Solvable potentials from below for a quadratic-plus-sextic potential in three dimensions

(a) A particle in three dimensions has H = −∇² + V with V = 9r⁶ + 2r² (ħ²/2m = 1). E₀ < E₁ < … are its levels among radial states. Bound the first levels from below, each by its own solvable potential, and enclose the spacing E₁ − E₀.
(b) As in (a), with V = 9r⁶ + 4r².

Bounds are rounded outwards (lower ones down, upper ones up). Percentages and bounds on E₁ − E₀ come from the rounded numbers as printed.

(a) Here ∇²ψ = ψ″ + 2ψ′/r, with weight r².

By the min–max principle, V ≥ V₀ + C everywhere puts each level at least C above the matching level of V₀. The best V₀ can differ for each n.

Level n = 0. The harmonic potential V₀ = 9r² has levels eₙ = 3(4n + 3). Since
  V − V₀ + 12/5 = 9r⁶ − 7r² + 12/5 = 9r²(r² − 1/2)² + 9(r² − 37/72)² + 67/2880 ≥ 0
min–max gives E₀ ≥ 9 − 12/5 = 33/5.

Level n = 1. The harmonic potential V₀ = 16r² has levels eₙ = 4(4n + 3). Since
  V − V₀ + 27/4 = 9r⁶ − 14r² + 27/4 = 9r²(r² − 2/3)² + 12(r² − 3/4)² ≥ 0
min–max gives E₁ ≥ 28 − 27/4 = 85/4.

Level n = 2. The harmonic potential V₀ = 25r² has levels eₙ = 5(4n + 3). Since
  V − V₀ + 57/4 = 9r⁶ − 23r² + 57/4 = (r² − 1)²(9r² + 2) + 16(r² − 7/8)² ≥ 0
min–max gives E₂ ≥ 55 − 57/4 = 163/4.

Upper bounds. The eigenvalues of H on any two-dimensional subspace, its Ritz values, lie above E₀ and E₁ in turn. Take φ = e^(−5r²/2) and the orthogonal χ = (r² − 3/10)φ. Matrix elements are taken as (g, Hh) = ∫(g′h′ + Vgh). Averaging over the normalized φ², ⟨rⁿ⁺²⟩/⟨rⁿ⟩ = (n + 3)/10, so ⟨r²⟩ = 3/10, ⟨r⁴⟩ = 3/20, ⟨r⁶⟩ = 21/200, ⟨r⁸⟩ = 189/2000 and ⟨r¹⁰⟩ = 2079/20000. Then
  (φ, Hφ) = ⟨9r⁶ + 27r²⟩ = 189/200 + 81/10 = 1809/200
  (φ, Hχ) = ⟨9r⁸ − 27r⁶/10 + 27r⁴ − 181r²/10⟩ = 1701/2000 − 567/2000 + 81/20 − 543/100 = −813/1000
  (χ, Hχ) = ⟨9r¹⁰ − 27r⁸/5 + 2781r⁶/100 − 181r⁴/5 + 1243r²/100⟩ = 18711/20000 − 5103/10000 + 58401/20000 − 543/100 + 3729/1000 = 16443/10000
  ‖χ‖² = ⟨r⁴ − 3r²/5 + 9/100⟩ = 3/20 − 9/50 + 9/100 = 3/50
The Ritz values solve (E − 1809/200)(E − 5481/200) = 220323/20000, so E₀ ≤ 729/40 − √((459/50)² + 220323/20000) < 8.5 and E₁ ≤ 729/40 + √((459/50)² + 220323/20000) < 28.0.

So 6.6 ≤ E₀ ≤ 8.5 and 21.2 ≤ E₁ ≤ 28.0, which gives 12.7 ≤ E₁ − E₀ ≤ 21.4. Numerically (not certified) the levels are 8.33, 27.09 and 52.28, so the lower bounds 6.6, 21.2 and 40.7 miss by 9.2%, 31% and 62% of the first spacing.

(b) Level n = 0. The harmonic potential V₀ = 9r² has levels eₙ = 3(4n + 3). Since
  V − V₀ + 3/2 = 9r⁶ − 5r² + 3/2 = 9r²(r² − 1/2)² + 9(r² − 29/72)² + 23/576 ≥ 0
min–max gives E₀ ≥ 9 − 3/2 = 15/2.

Level n = 1. The harmonic potential V₀ = 16r² has levels eₙ = 4(4n + 3). Since
  V − V₀ + 16/3 = 9r⁶ − 12r² + 16/3 = (r² − 2/3)²(9r² + 12) ≥ 0
min–max gives E₁ ≥ 28 − 16/3 = 68/3.

Level n = 2. The harmonic potential V₀ = 36r² has levels eₙ = 6(4n + 3). Since
  V − V₀ + 117/5 = 9r⁶ − 32r² + 117/5 = 9r²(r² − 1)² + 18(r² − 41/36)² + 19/360 ≥ 0
min–max gives E₂ ≥ 66 − 117/5 = 213/5.

Upper bounds. Take φ = e^(−5r²/2) and the orthogonal χ = (r² − 3/10)φ. Averaging over the normalized φ², ⟨rⁿ⁺²⟩/⟨rⁿ⟩ = (n + 3)/10, so ⟨r²⟩ = 3/10, ⟨r⁴⟩ = 3/20, ⟨r⁶⟩ = 21/200, ⟨r⁸⟩ = 189/2000 and ⟨r¹⁰⟩ = 2079/20000. Then
  (φ, Hφ) = ⟨9r⁶ + 29r²⟩ = 189/200 + 87/10 = 1929/200
  (φ, Hχ) = ⟨9r⁸ − 27r⁶/10 + 29r⁴ − 187r²/10⟩ = 1701/2000 − 567/2000 + 87/20 − 561/100 = −693/1000
  (χ, Hχ) = ⟨9r¹⁰ − 27r⁸/5 + 2981r⁶/100 − 187r⁴/5 + 1261r²/100⟩ = 18711/20000 − 5103/10000 + 62601/20000 − 561/100 + 3783/1000 = 17283/10000
  ‖χ‖² = ⟨r⁴ − 3r²/5 + 9/100⟩ = 3/20 − 9/50 + 9/100 = 3/50
The Ritz values solve (E − 1929/200)(E − 5761/200) = 160083/20000, so E₀ ≤ 769/40 − √((479/50)² + 160083/20000) < 9.3 and E₁ ≤ 769/40 + √((479/50)² + 160083/20000) < 29.3.

So 7.5 ≤ E₀ ≤ 9.3 and 22.6 ≤ E₁ ≤ 29.3, which gives 13.3 ≤ E₁ − E₀ ≤ 21.8. Numerically (not certified) the levels are 9.10, 28.30 and 53.80, so the lower bounds 7.5, 22.6 and 42.6 miss by 8.3%, 30% and 58% of the first spacing.